Bose–Hubbard model on the honeycomb lattice at fixed chemical potential: moment bootstrap

Each site of the infinite honeycomb lattice holds any number of bosons, n = b†b. A site has 3 neighbours.
H = −Σ_⟨ij⟩ (b_i†b_j + h.c.) + (3/2) Σ n_i(n_i − 1) − 3 Σ n_i.
Bound e, the lowest energy per site over all particle numbers.

Bounds and proved ranges are rounded outwards (lower ends down, upper ends up). Gaps come from the rounded bounds.

For a first lower bound, dropping (b_i − b_j)†(b_i − b_j) ≥ 0 from every bond leaves (3/2)n(n − 1) − 6n on each site. For n = 0, 1, 2, … this convex function starts 0, −6, −9, −9, −6, so e ≥ −9.

Trial states give the upper bounds −7.262 from a mean-field product with ⟨n⟩ = 2.29 and |⟨b⟩| = 1.44; −7.317 from a product of clusters of 4 sites.

The bootstrap works with the moments of a large periodic lattice's ground state, which stays a ground state when averaged over the space group, complex conjugation and the global phase. Let 1 be a neighbour of site 0, and average over the choices. Then
e = −3⟨n⟩ + (3/2)⟨b†²b²⟩ − 3⟨b₀†b₁⟩.
Minimizing this under constraints that the ground state obeys gives a lower bound. For any operators O, the matrix ⟨O†O′⟩ is positive (positivity), and ⟨[H, O]⟩ = 0 (stationarity). As no O can lower the energy, the matrix G(O, O′) = ½⟨O†[H, O′] + O′†[H, O]⟩ is positive too (stability). For example,
G(b, b) = 3⟨n⟩ − 3⟨b†²b²⟩ + 3⟨b₀†b₁⟩
G(b†, b†) = −3 + 3⟨n⟩ + 3⟨b†²b²⟩ − 3⟨b₀†b₁⟩
G(n, n) = 3⟨b₀†b₁⟩
G(b², b²) = 3⟨b†²b²⟩ − 6⟨b†³b³⟩ + 6⟨b₀†²b₀b₁⟩
G(b†b², b†b²) = −6⟨b†³b³⟩ − 3⟨b†⁴b⁴⟩ + 6⟨b₀†²b₀b₁⟩ + 3⟨b₀†³b₀²b₁⟩
G(b†², b†²) = −6 + 24⟨n⟩ + 33⟨b†²b²⟩ + 6⟨b†³b³⟩ − 12⟨b₀†b₁⟩ − 6⟨b₀†²b₀b₁⟩
G(b, b†b²) = −3⟨b†³b³⟩ + 3⟨b₀†²b₀b₁⟩

The first rung is positivity for the operators 1, b₀², b₀³, and b, b† and n on site 0 and its 3 neighbours. Later rungs add stationarity and stability, which grow with the moments in use, and these groups of operators with their adjoints (not counting any that the first rung has):
hops (24 operators): b_i†b_j, n_j on bonds with an end within one step
far (30 operators): b within three steps
two-step (18 operators): b_i†b_k for two-step paths that contain site 0
cubics (104 operators): b_i, n_i b_i, n_i b_j, b_i†b_j² on the hops' bonds
pairs (37 operators): b_i², b_i b_j there
quartics (55 operators): b_i†²b_i², b_i†²b_i b_j, n_i n_j there
integers: ⟨O†(n₀ − m)(n₀ − m − 1)O′⟩ is positive, for m = 0…3 and O of degree 2 or less
Each dual certificate is checked in interval arithmetic. Its residual is controlled by a priori bounds ⟨b†ᵏbᵏ⟩ ≤ 3.0, 6.0, 11, 16, … for k = 1, 2, …, which follow from G(bᵏ, bᵏ) ≥ 0.

Each row keeps the earlier constraints. Where there was a choice, the first column shows the gap that each candidate would leave, and the best was taken. Gaps to −7.317 are relative to the size of the best trial state's hopping energy, which is 6.27.
gap if added | added | moments | largest matrix | e ≥ | gap | seconds (other candidates excluded)
– | first rung | 7 | 5 | −9.376 | 33% | 0.02
– | stationarity and stability | 11 | 5 | −9.376 | 33% | 0.02
hops 5.5%, far 33%, two-step 17%, cubics 12%, pairs 33%, quartics 25%, integers 27% | hops | 111 | 29 | −7.661 | 5.5% | 0.1
far 5.4%, two-step 4.6%, cubics 3.5%, pairs 4.1%, quartics 3.1%, integers 5.5% | quartics | 316 | 84 | −7.512 | 3.1% | 0.6
far 3.1%, two-step 2.8%, cubics 2.6%, pairs 3.1%, integers 2.9% | cubics | 1182 | 84 | −7.481 | 2.6% | 5
far 2.5%, two-step 2.5%, pairs 2.6%, integers 2.6% | far | 1296 | 84 | −7.471 | 2.5% | 6
two-step 2.2%, pairs 2.5%, integers 2.4% | two-step | 1470 | 102 | −7.458 | 2.2% | 9
pairs 2.2%, integers 2.2% | pairs | 1522 | 102 | −7.458 | 2.2% | 8
– | integers | 1641 | 102 | −7.458 | 2.2% | 12
The last rung has 117 stationarity equations. Its gap is 3.5%* without quartics, 3.5% without stability, 2.8% without cubics, 2.7% without hops, 2.5% without far, 2.4% without two-step, 2.3% without stationarity and still 2.2% without integers or without pairs. An asterisk means that the solver stalled short of the optimum, and the entry is the best that was certified with those constraints or some of them.

Some optimal moments of the first and last rungs follow. They are uncertified, and quantities at an optimum use their unrounded values. Extremizing a moment on the last rung, with the energy held below the best trial state's, proves a range for it. A dash marks a first-rung moment that isn't in e, or a range that wasn't calculated.
moment | first rung | last rung | proved range
⟨n⟩ | 2.50 | 2.31 | 2.21 to 2.38
⟨b†²b²⟩ | 3.75 | 3.90 | 3.54 to 4.14
⟨b₀†b₁⟩ | 2.50 | 2.12 | 1.99 to 2.18
⟨n₀n₁⟩ | – | 5.169 | –
⟨b†³b³⟩ | – | 4.520 | –
At the last optimum, G(b, b†b²)² ≤ G(b, b) G(b†b², b†b²) reads 1.06² ≤ 1.61 × 4.65. The density is strictly between 2 and 3, which excludes a Mott insulator of integer filling. In all, −7.458 ≤ e ≤ −7.317. Fitted to the last rung's moments, the operator A ≈ b₀ + 0.38n₀b₀ − 0.55 Σ_j b_j + 0.048n₀ Σ_j b_j − 0.071 Σ_j n_j b_j has ⟨A†A⟩ = 0.0042 before rounding, against 2.3 for its first term alone, so its square is a nearly tight constraint.

With stationarity, stability, hops, quartics and cubics added, at other chemical potentials:
coefficient of Σ n | e ≥ | trial state's e | ⟨n⟩
−3/2 | −4.40 | −4.25 | 1.66 to 1.88
−9/4 | −5.85 | −5.69 | 1.92 to 2.14
−15/4 | −9.32 | −9.13 | 2.44 to 2.65
−9/2 | −11.34 | −11.14 | 2.70 to 2.90